Magnetization steps of spins 1/2 on a polyhedron of 12 triangles and 3 quadrilaterals

All 11 sites have spin s = 1/2. H = Σ J Sᵢ·Sⱼ over 24 bonds:
J = 1 on the path 1–2–…–11, 1–9, 1–10, 2–4, 2–5, 2–9, 2–10, 3–8, 3–9, 4–7, 5–10, 6–10, 6–11, 8–11, 9–11
Bound the lowest energy E(S) of each total spin. With M the total Sᶻ, which M are provably the ground state's in H − hM?

Bounds on E(S) are rounded outwards (lower ones down, upper ones up), and the largest ε is rounded up. Gaps, steps and percentages come from the printed numbers.

The polarized state has E(11/2) = 24×0.25 = 6. A magnon Σ uᵢS⁻ᵢ lowers this by ε if εuᵢ = Σⱼ J sⱼ(uᵢ − uⱼ). Here Σⱼ J sⱼ is 1.5 on {1,7}, 3 on {2,9,10} and 2 on {3,4,5,6,8,11}, which leads to ε(ε − 1)(ε − 5/2)²(ε − 3)(ε² − 5ε + 19/4)²(ε² − 5ε + 11/2) = 0. The largest ε is the top root of ε² − 5ε + 19/4, just under 3.7248 (2-fold). Magnons are bosons whose hard cores and SᶻSᶻ repulsion (J > 0) only raise the energy, so E(11/2 − k) ≥ 6 − 3.7248k, and ε is the saturation field.

For S = 3/2, split H − 0.75M into solvable pieces, whose minima add up to a lower bound. S(A) sums the spins on the sites A, and a ⊗ b → c gives the sizes of two spins and of their sum. M′ is a piece's own M:
  0.1 S₁·S₂ − 0.1M′ is least at 1/2 ⊗ 1/2 → 0: 0.1×(−0.75) − 0.1×0 = −0.075; likewise S₁·S₉ and S₁·S₁₀
  0.05 S₄·S(3,5) − 0.05M′ is least at 1/2 ⊗ 1 → 1/2: 0.05×(−1) − 0.05×(1/2) = −0.075; likewise S₆·S(5,11) and S₈·S(3,11)
  0.5 S₇·S(4,6,8) is least at 1/2 ⊗ 3/2 → 1: 0.5×(−1.25) = −0.625
  0.1 S(1,2,9)² is least at spin 1/2: 0.1×0.75 = 0.075; likewise S(1,2,10)² and S(1,9,10)²
  0.25 S(2,3,4)² is least at spin 1/2: 0.25×0.75 = 0.1875; likewise S(2,4,5)², S(3,8,9)², S(5,6,10)², S(6,10,11)² and S(8,9,11)²
  0.15 S(2,3,9)² is least at spin 1/2: 0.15×0.75 = 0.1125; likewise S(2,5,10)² and S(9,10,11)²
  0.25 S(1,2,9,10)² − 0.45M′ is least at spin 0: 0.25×0 − 0.45×0 = 0
  0.2 S(2,4)·S(3,5) − 0.2M′ is least at 1 ⊗ 1 → 0: 0.2×(−2) − 0.2×0 = −0.4; likewise S(3,11)·S(8,9) and S(5,11)·S(6,10)
  0.25 S(3,7)·S(4,8) − 0.25M′ is least at 1 ⊗ 1 → 0: 0.25×(−2) − 0.25×0 = −0.5; likewise S(4,6)·S(5,7) and S(6,8)·S(7,11)
Bonds in several pieces get their full J: 0.5 + 2×0.2 + 0.1 = 1 on 1–2; 0.5 + 0.3 + 0.2 = 1 on 2–3, 2–9; 2×0.5 = 1 on 2–4; 0.5 + 0.25 + 0.2 + 0.05 = 1 on 3–4; 0.5 + 2×0.25 = 1 on 4–7 (and bonds equivalent by symmetry). The pieces' fields total 0.45 + 3×0.1 = 0.75 on 1; 0.45 + 0.2 + 0.1 = 0.75 on 2, 9, 10; 0.25 + 2×0.2 + 2×0.05 = 0.75 on 3, 5, 11; 2×0.25 + 0.2 + 0.05 = 0.75 on 4, 6, 8; 3×0.25 = 0.75 on 7. Subtract the squares' s(s+1) terms, 5.8125. The sum is −3×0.075 − 3×0.075 − 0.625 + 3×0.075 + 6×0.1875 + 3×0.1125 − 3×0.4 − 3×0.5 − 5.8125 = −7.9, so at M = S, E(S) ≥ −7.9 + 0.75S.

A moment bound minimizes ⟨H⟩ requiring only ⟨O†O⟩ ≥ 0 for spin polynomials O of a given degree (at degree 3, scalars and vectors on connected sites), and that S² acts as S(S+1) in the moments used. From degree 2 it also uses two facts about a sector's lowest state: ⟨[H, Sᵢ·Sⱼ×Sₖ]⟩ = 0, and ⟨[O, [H, O]]⟩ ≥ 0 for O = Σ c Sᵢ·Sⱼ. At S = 3/2 the sizes are 16 (<0.1 s), 208 (0.2 s) and 1172 (2 s) moments. Certified bounds on E(S), with the pieces retuned for each S:
S | multiplets | magnons ≥ | pieces ≥ | degree 1 ≥ | degree 2 ≥ | degree 3 ≥ | trial ≤
9/2 | 10 | 2.275 | 1.807 | −2.667 | 2.233 | 2.275 | 2.276
7/2 | 44 | −1.450 | −1.883 | −5.351 | −0.842 | −0.711 | −0.686
5/2 | 110 | −5.175 | −5.233 | −7.394 | −3.211 | −3.061 | −2.946
3/2 | 165 | −8.900 | −6.742 | −8.804 | −4.827 | −4.697 | −4.584
1/2 | 132 | −12.624 | −7.000 | −9.607 | −5.714 | −5.568 | −5.518

Relative to the spectrum's width, about 6 + 5.518 = 11.518, the worst gaps to the trial energies are 62% for magnons (at S = 1/2), 20% for pieces (at S = 5/2), 43% for degree 1 (at S = 9/2), 2.3% for degree 2 (at S = 5/2) and 1.0% for degree 3 (at S = 5/2).

M = S is lowest wherever its trial energy − hS is below the lower bound − hS′ of every other spin S′. That proves these steps below saturation:
  M = 1/2 between h = 0 and −4.697 + 5.518 = 0.821
  M = 3/2 between h = −4.584 + 5.568 = 0.984 and −3.061 + 4.584 = 1.523
  M = 5/2 between h = −2.946 + 4.697 = 1.751 and −0.711 + 2.946 = 2.235
  M = 7/2 between h = −0.686 + 3.061 = 2.375 and 2.275 + 0.686 = 2.961
  M = 9/2 between h = 2.276 + 0.711 = 2.987 and 6 − 2.276 = 3.724
The widest of these, at 1/11 of the full M, spans 22% of the saturation field.